Raising a lower bound one three-body moment at a time: 6 electrons in 5 orbitals of formaldehyde beside thioformaldehyde, 2.90 Å apart

Formaldehyde beside thioformaldehyde, stacked in parallel 2.90 Å apart (atoms 1 to 4 are the first one's). Its heavy atoms lie in the xy plane. Bond lengths in Å: C1–O 1.19; C1–H3 1.10. We keep 6 electrons in 5 localized RHF/6-31G orbitals, and freeze the other 34. Filled in the mean field: 1 = σ(C1–H3), 2 = π(C1–O), 3 = pz(S). Empty: 4 = π*(C1–O), 5 = σ*(C1–H3).

Let a_p and b_p remove an up and a down electron from orbital p, and E_pq = a_p†a_q + b_p†b_q. Then H = Σ h_pq E_pq + ½ Σ (pq|rs) (E_pq E_rs − δ_qr E_ps) is defined by these rounded integrals, with h_pq = h_qp and (pq|rs) = (qp|rs) = (rs|pq). Any others are set to zero. That can drop small repulsion integrals, apart from their mean field, which we add to h. With that and the rounding, this H is only a model of the active space. Energies are in millihartree.
h11 = −2483, h22 = −2163, h33 = −1522, h44 = −1907, h55 = −1583, h12 = −15, h13 = 3, h14 = −24, h15 = −162, h24 = −98, h25 = −5, h35 = −2, h45 = −10
(11|11) = 697, (11|22) = 360, (11|33) = 171, (11|44) = 443, (11|55) = 637, (22|22) = 575, (22|33) = 170, (22|44) = 531, (22|55) = 366, (33|33) = 465, (33|44) = 175, (33|55) = 168, (44|44) = 562, (44|55) = 440, (55|55) = 631
(12|12) = 14, (14|14) = 33, (15|15) = 157, (24|24) = 166, (25|25) = 9, (45|45) = 22
(11|13) = 3, (11|14) = 2, (11|15) = 11, (11|24) = 99, (11|35) = 2, (22|15) = 75, (22|24) = −95, (33|12) = 8, (33|14) = 11, (33|15) = 5, (33|24) = 8, (33|25) = 2, (33|35) = −2, (33|45) = 4, (44|15) = 104, (44|35) = 2, (55|13) = 3, (55|15) = −7, (55|24) = 84, (55|35) = 2
(12|14) = 21, (12|25) = 9, (12|45) = 15, (14|25) = 15, (14|45) = 24, (15|24) = 33, (25|45) = 13

E₀ is the lowest energy of this finite-basis H for N↑ = 3 up and N↓ = 3 down electrons. Write u_p = a_p†a_p and d_p = b_p†b_p for the occupations. ⟨H⟩ is linear in the moments, the expectation values of normal-ordered products, which make up the reduced density matrices (RDMs). As H is real, we can take the state to be real, so that a product and its adjoint have the same moment. We also average every state over exchanging up and down, so that ⟨d1⟩ = ⟨u1⟩ and so on. Minimizing ⟨H⟩ over all values of the moments that meet a chosen set of necessary conditions is a semidefinite program, and gives a lower bound (the variational 2-RDM method, or bootstrap).

The N-representability conditions that we impose are:
- Sum rules: ⟨(N↑ − 3)X⟩ = ⟨(N↓ − 3)X⟩ = 0, where X is 1, a_p†a_q or b_p†b_q.
- Products of occupations have the moments of some probability distribution over determinants. Any other moment has the box bounds ±0.5.
- The square O†O has ⟨O†O⟩ ≥ 0 for every real combination O of the operators in a chosen basis, so that their moment matrix ⟨A†B⟩ is positive semidefinite. It has a block for each way of changing N↑ and N↓, up to exchanging them: a†a (with b†b and 1), a†b, aa, ba, a†a†, a†b†, a and a†. Complete blocks give the P (pair), Q (hole pair) and G (particle–hole) conditions.

This H is small enough to diagonalize, so we do that first. To make a trial state, we take the main kets of the exact lowest state, and optimize and round their amplitudes. This trial state, which we don't normalize, gives an upper bound. In its kets, pq creates the singlet pair a_p†b_q† + a_q†b_p†, and pp creates a_p†b_p†.
ψ = 50|11 22 33⟩ − 10|11 33 44⟩ − 4|22 33 55⟩ + 2|11 24 33⟩ + |12 33 45⟩ + |33 44 55⟩
Its energy is U ≈ −7872.523, and its correlation energy, counted from its first ket, is 50. The orbitals hold 1.99, 1.92, 2.00, 0.08 and 0.01 electrons. By the gap we mean U minus the lower bound, and by a gain or loss a rise or fall of the lower bound.

Let T be a product that moves one or two electrons, and let Π project on a pattern of occupations of some spin orbitals that T leaves alone, its spectators. The Cauchy–Schwarz inequality gives |⟨ΠT⟩| ≤ √(⟨ΠT†T⟩⟨ΠTT†⟩), which is the condition from a 2×2 moment matrix. For T = a1†a2, say, T†T = u2(1 − u1) and TT† = u1(1 − u2). So the right side has the probabilities of the determinants that ΠT acts on and leads to, and our distribution gives both. With one spectator for a T that moves two electrons, or two for a T that moves one, the left sides for all the patterns share a single new three-body moment z: the average of T times the spectators' occupations. Each confines z to an interval, and if the intervals don't meet, the minimizer is ruled out.

We start with these operators in the basis:
Complete blocks: a†a†, a†b†
The bound is then −7986.9.

At each step we add one three-body moment with its inequalities. A candidate's conflict is the highest lower end of its intervals minus the lowest upper end, which is never positive in a true state. We work it out for every new moment whose patterns can all occur. Where it is positive, we shortlist the moments with the largest conflicts, the best by a cheap score that uses ψ, and a few at random. We try each candidate by solving again, and keep the best. Those that we show or work through are picked afterwards: the winner, and a random sample of the others. Choices are made before rounding, and ties or very near ties are broken arbitrarily. Gains, losses and computed bounds follow from the rounded gaps, so a very small gain or loss shows as zero. Moments, matrix entries, weights and other diagnostics are each rounded from unrounded values, so they can disagree in the last digits, or show as zero when small. Numbers are computed in floating point unless they are called proved. Proved bounds are rounded outwards, and the windows between them come from the printed numbers, as do percentages. By the minimizer we mean the optimal moments, taken near their analytic centre if they aren't unique.

Step 1. The gap is 114.4. We try 15 candidates, and show 11.
The off-diagonal moments that lower the minimizer's energy most, relative to ψ, are ⟨d4a1†a5⟩ = −0.12 (0.00 in ψ; coefficient 416 in ⟨H⟩, counting every term with this moment), ⟨d5a2†a4⟩ = −0.13 (0.00 in ψ; coefficient 336 in ⟨H⟩), ⟨a2†a4⟩ = 0.09 (0.03 in ψ; coefficient −392 in ⟨H⟩) and ⟨a4†b5†b4a5⟩ = −0.5 (0.00 in ψ; coefficient 44 in ⟨H⟩).
The minimizer's likeliest determinants, leaving out mirror images, have these probabilities (and in ψ): u1u2u3d1d2d3 0.91 (0.95), u1u3u4d1d3d4 0.050 (0.038), u1u2u3d2d3d4 0.0080 (0.0000), u2u3u4d2d3d5 0.0054 (0.0000), u2u3u4d3d4d5 0.0036 (0.0000), u2u3u4d2d3d4 0.0033 (0.0000), u1u2u3d1d3d4 0.0025 (0.0015).
(a) Take T = a1†b3†b5a5 and z = ⟨u4T⟩. The minimizer has ⟨T⟩ = −0.00040 (0.0000 in ψ; coefficient 0 in ⟨H⟩).
For u4 = 1, |z| ≤ √(0.000000000011 × 0.052) = 0.00000.
For u4 = 0, |⟨T⟩ − z| ≤ √(0 × 0.92) = 0.00000, so −0.00040 ≤ z ≤ −0.00040.
The conflict is 0.00040, and adding z gains 0.0.
(b) Take T = a1†b5†b4a4 and z = ⟨d3T⟩. The minimizer has ⟨T⟩ = −0.103 (0.00 in ψ; coefficient 96 in ⟨H⟩).
For d3 = 1, |z| ≤ √(0.0069 × 0) = 0.000.
For d3 = 0, |⟨T⟩ − z| ≤ √(0 × 0.00000005) = 0.000, so −0.103 ≤ z ≤ −0.103.
The conflict is 0.103, and adding z gains 11.0.
Other candidates:
T | spectators | conflict | gain
a1†a5 | u3, d5 | 0.12 | 19.1
a1†a5 | d1, d4 | 0.14 | 24.5
a1†a5 | d1, d5 | 0.15 | 19.9
a2†a4 | d4, d5 | 0.23 | 22.0
a4†a5 | u1, d1 | 0.00075 | 0.0
a4†b4†b5a5 | u1 | 0.50 | 20.2
a4†b4†b5a5 | u2 | 0.50 | 20.2
a4†b4†b5a5 | u3 | 0.50 | 20.1
a4†b5†b4a5 | u1 | 0.49 | 9.4
We keep T = a1†a5 with spectators d1 and d4.

Step 2. The gap is 89.9. We try 14 candidates, and show 11.
(a) Take T = a4†b4†b5a5 and z = ⟨u1T⟩. The minimizer has ⟨T⟩ = −0.50 (0.00 in ψ; coefficient 44 in ⟨H⟩).
For u1 = 1, |z| ≤ √(0 × 0.055) = 0.00.
For u1 = 0, |⟨T⟩ − z| ≤ √(0 × 0) = 0.00, so −0.50 ≤ z ≤ −0.50.
The conflict is 0.50, and adding z gains 16.4.
(b) Take T = a4†b5†b4a5 and z = ⟨u3T⟩. The minimizer has ⟨T⟩ = −0.50 (0.00 in ψ; coefficient 44 in ⟨H⟩).
For u3 = 1, |z| ≤ √(0.0060 × 0.0060) = 0.01.
For u3 = 0, |⟨T⟩ − z| ≤ √(0 × 0) = 0.00, so −0.50 ≤ z ≤ −0.50.
The conflict is 0.49, and adding z gains 13.6.
Other candidates:
T | spectators | conflict | gain
a2†a4 | u3, d5 | 0.13 | 19.3
a2†a4 | d1, d4 | 0.13 | 17.5
a2†a4 | d1, d5 | 0.13 | 21.0
a2†a4 | d2, d5 | 0.18 | 19.8
a2†a4 | d4, d5 | 0.25 | 19.7
a4†a5 | u3, d5 | 0.011 | 0.0
a1†b4†b1a4 | u3 | 0.00061 | 0.1
a4†b5†b4a5 | u1 | 0.49 | 13.6
a4†b5†b4a5 | u2 | 0.49 | 13.6
We keep T = a2†a4 with spectators d1 and d5.

Step 3. The gap is 68.9. We try 15 candidates, and show 10.
Off the diagonal, the energy is lowered most by ⟨a4†b5†b4a5⟩ = −0.5 (0.00 in ψ; coefficient 44 in ⟨H⟩), ⟨a4†b4†b5a5⟩ = −0.5 (0.00 in ψ; coefficient 44 in ⟨H⟩), ⟨a1†b1†b5a5⟩ = −0.12 (−0.08 in ψ; coefficient 314 in ⟨H⟩) and ⟨d1a2†a4⟩ = 0.001 (0.030 in ψ; coefficient 396 in ⟨H⟩).
Take T = a4†b4†b5a5 and z = ⟨u1T⟩. The minimizer has ⟨T⟩ = −0.50 (0.00 in ψ; coefficient 44 in ⟨H⟩).
For u1 = 1, |z| ≤ √(0 × 0.034) = 0.00.
For u1 = 0, |⟨T⟩ − z| ≤ √(0 × 0) = 0.00, so −0.50 ≤ z ≤ −0.50.
The conflict is 0.50, and adding z gains 15.7.
Other candidates:
T | spectators | conflict | gain
a1†a2 | d2, d5 | 0.0026 | 0.0
a1†b1†b5a5 | u2 | 0.11 | 3.1
a1†b1†b5a5 | u4 | 0.11 | 3.1
a1†b2†b1a5 | d4 | 0.0030 | 0.0
a4†b4†b5a5 | u2 | 0.50 | 15.7
a1†b5†b2a2 | d4 | 0.013 | 2.4
a2†b5†b4a5 | d1 | 0.16 | 2.9
a4†b5†b4a5 | u1 | 0.50 | 16.3
a4†b5†b4a5 | u2 | 0.50 | 16.3
We keep T = a4†b5†b4a5 with spectator u1.

Step 4. The gap is 52.6. We try 15 candidates, and show 8.
The minimizer's likeliest determinants, leaving out mirror images, have these probabilities (and in ψ): u1u2u3d1d2d3 0.94 (0.95), u1u3u4d1d3d4 0.038 (0.038), u3u4u5d3d4d5 0.0075 (0.0004), u2u3u4d2d3d5 0.0044 (0.0000), u1u3u4d3d4d5 0.0022 (0.0000), u2u3u4d3d4d5 0.0009 (0.0000), u1u3u4d2d3d5 0.0004 (0.0004).
(a) Take T = a4†b4†b5a5 and z = ⟨u2T⟩. The minimizer has ⟨T⟩ = −0.50 (0.00 in ψ; coefficient 44 in ⟨H⟩).
For u2 = 1, |z| ≤ √(0.00021 × 0) = 0.00.
For u2 = 0, |⟨T⟩ − z| ≤ √(0 × 0.038) = 0.00, so −0.50 ≤ z ≤ −0.50.
The conflict is 0.50, and adding z gains 14.7.
(b) Take T = a2†b5†b4a5 and z = ⟨d3T⟩. The minimizer has ⟨T⟩ = −0.196 (0.00 in ψ; coefficient 52 in ⟨H⟩).
For d3 = 1, |z| ≤ √(0.0031 × 0.0044) = 0.004.
For d3 = 0, |⟨T⟩ − z| ≤ √(0.00000017 × 0) = 0.000, so −0.196 ≤ z ≤ −0.196.
The conflict is 0.192, and adding z gains 4.3.
Other candidates:
T | spectators | conflict | gain
a1†b1†b5a5 | u2 | 0.10 | 2.6
a1†b1†b5a5 | u4 | 0.10 | 2.6
a1†b2†b5a2 | u3 | 0.021 | 2.3
a1†b4†b5a4 | d3 | 0.065 | 2.8
a4†b4†b5a5 | u3 | 0.50 | 14.6
a2†b5†b4a5 | d2 | 0.19 | 4.3
We keep T = a4†b4†b5a5 with spectator u2.

Step 5. The gap is 37.9. We try 15 candidates, and show 10.
Off the diagonal, the energy is lowered most by ⟨a1†b1†b5a5⟩ = −0.14 (−0.08 in ψ; coefficient 314 in ⟨H⟩), ⟨a1†b2†b4a5⟩ = −0.10 (−0.02 in ψ; coefficient 132 in ⟨H⟩), ⟨a2†b5†b4a5⟩ = −0.20 (0.00 in ψ; coefficient 52 in ⟨H⟩) and ⟨a2†b2†b4a4⟩ = −0.217 (−0.192 in ψ; coefficient 332 in ⟨H⟩).
(a) Take T = a1†b2†b1a2 and z = ⟨u3T⟩. The minimizer has ⟨T⟩ = −0.0030 (0.001 in ψ; coefficient 28 in ⟨H⟩).
For u3 = 1, |z| ≤ √(0.00027 × 0.00027) = 0.0003.
For u3 = 0, |⟨T⟩ − z| ≤ √(0 × 0) = 0.0000, so −0.0030 ≤ z ≤ −0.0030.
The conflict is 0.0027, and adding z gains 0.1.
(b) Take T = a2†b5†b4a5 and z = ⟨d2T⟩. The minimizer has ⟨T⟩ = −0.196 (0.00 in ψ; coefficient 52 in ⟨H⟩).
For d2 = 1, |z| ≤ √(0.00085 × 0.0052) = 0.002.
For d2 = 0, |⟨T⟩ − z| ≤ √(0.0016 × 0) = 0.000, so −0.196 ≤ z ≤ −0.196.
The conflict is 0.194, and adding z gains 4.2.
Other candidates:
T | spectators | conflict | gain
a1†b1†b5a5 | u2 | 0.11 | 3.6
a1†b2†b1a5 | u3 | 0.0031 | 0.0
a1†b2†b4a5 | u2 | 0.086 | 3.1
a1†b2†b4a5 | u4 | 0.086 | 3.1
a1†b5†b4a4 | d1 | 0.072 | 3.3
a2†b5†b4a5 | u3 | 0.19 | 4.2
a2†b5†b4a5 | d1 | 0.19 | 4.2
a2†b5†b4a5 | d3 | 0.19 | 4.2
We keep T = a2†b5†b4a5 with spectator d2.

Step 6. The gap is 33.7. We try 15 candidates, and show 11.
(a) Take T = a4†a5 and z = ⟨d1d5T⟩. The minimizer has ⟨T⟩ = 0.00 (0.0000 in ψ; coefficient −40 in ⟨H⟩), ⟨d1T⟩ = 0.00 (0.000 in ψ; coefficient 0 in ⟨H⟩) and ⟨d5T⟩ = −0.31 (0.00 in ψ; coefficient 0 in ⟨H⟩).
For d1 = 1 and d5 = 1, |z| ≤ √(0.000032 × 0.000007) = 0.00.
For d1 = 1 and d5 = 0, |⟨d1T⟩ − z| ≤ √(0.0011 × 0.032) = 0.01, so −0.01 ≤ z ≤ 0.01.
For d1 = 0 and d5 = 1, |⟨d5T⟩ − z| ≤ √(0.0021 × 0.0060) = 0.00, so −0.31 ≤ z ≤ −0.31.
For d1 = 0 and d5 = 0, |⟨T⟩ − ⟨d1T⟩ − ⟨d5T⟩ + z| ≤ √(0.0040 × 0.000031) = 0.00, so −0.31 ≤ z ≤ −0.31.
The conflict is 0.31, and adding z gains 0.1.
(b) Take T = a4†a5 and z = ⟨d3d5T⟩. The minimizer has ⟨T⟩ = 0.00 (0.0000 in ψ; coefficient −40 in ⟨H⟩), ⟨d3T⟩ = 0.00 (0.0000 in ψ; coefficient 16 in ⟨H⟩) and ⟨d5T⟩ = −0.31 (0.00 in ψ; coefficient 0 in ⟨H⟩).
For d3 = 1 and d5 = 1, |z| ≤ √(0.0021 × 0.0060) = 0.00.
For d3 = 1 and d5 = 0, |⟨d3T⟩ − z| ≤ √(0.0051 × 0.032) = 0.01, so −0.01 ≤ z ≤ 0.01.
For d3 = 0 and d5 = 1, |⟨d5T⟩ − z| ≤ √(0 × 0) = 0.00, so −0.31 ≤ z ≤ −0.31.
For d3 = 0 and d5 = 0, |⟨T⟩ − ⟨d3T⟩ − ⟨d5T⟩ + z| ≤ √(0 × 0) = 0.00, so −0.31 ≤ z ≤ −0.31.
The conflict is 0.31, and adding z gains 0.1.
Other candidates:
T | spectators | conflict | gain
a4†a5 | u1, d1 | 0.0031 | 0.0
a4†a5 | u1, d4 | 0.30 | 0.1
a4†a5 | u1, d5 | 0.31 | 0.1
a4†a5 | u2, d5 | 0.31 | 0.1
a4†a5 | u3, d4 | 0.30 | 0.1
a4†a5 | d2, d4 | 0.31 | 0.1
a4†a5 | d2, d5 | 0.31 | 0.1
a2†b4†b5a5 | u3 | 0.023 | 0.6
a1†b5†b4a5 | u4 | 0.015 | 0.0
We keep T = a2†b4†b5a5 with spectator u3.

With 6 three-body moments, the bound is −7905.6 and the gap is 33.1. We stop here, because our limited search finds no candidate that gains much, though a wider one might. This is what each of the earlier moments is now worth:
T | spectators | gain when added | loss if removed now
a1†a5 | d1, d4 | 24.5 | 20.8
a2†a4 | d1, d5 | 21.0 | 26.6
a4†b5†b4a5 | u1 | 16.3 | 16.9
a4†b4†b5a5 | u2 | 14.7 | 15.1
a2†b5†b4a5 | d2 | 4.2 | 4.3
For comparison, complete P, Q and G conditions with our distribution over determinants but none of these inequalities would leave a gap of 2.909. Adding the T1 and T2 conditions as well, ⟨O†O + OO†⟩ ≥ 0 for every cubic O, would leave 0.916.

The sum-of-squares certificate for the conditions that we chose, rounded to rational numbers and verified in exact arithmetic, proves E₀ ≥ −7905.7.

With the trial state, we have proved −7905.7 ≤ E₀ ≤ −7872.5, a window of 33.2, or 66% of ψ's correlation energy. Our earlier diagonalization gave E₀ ≈ −7873.4, so the lower bound is off by 32.3 and the upper by 0.9.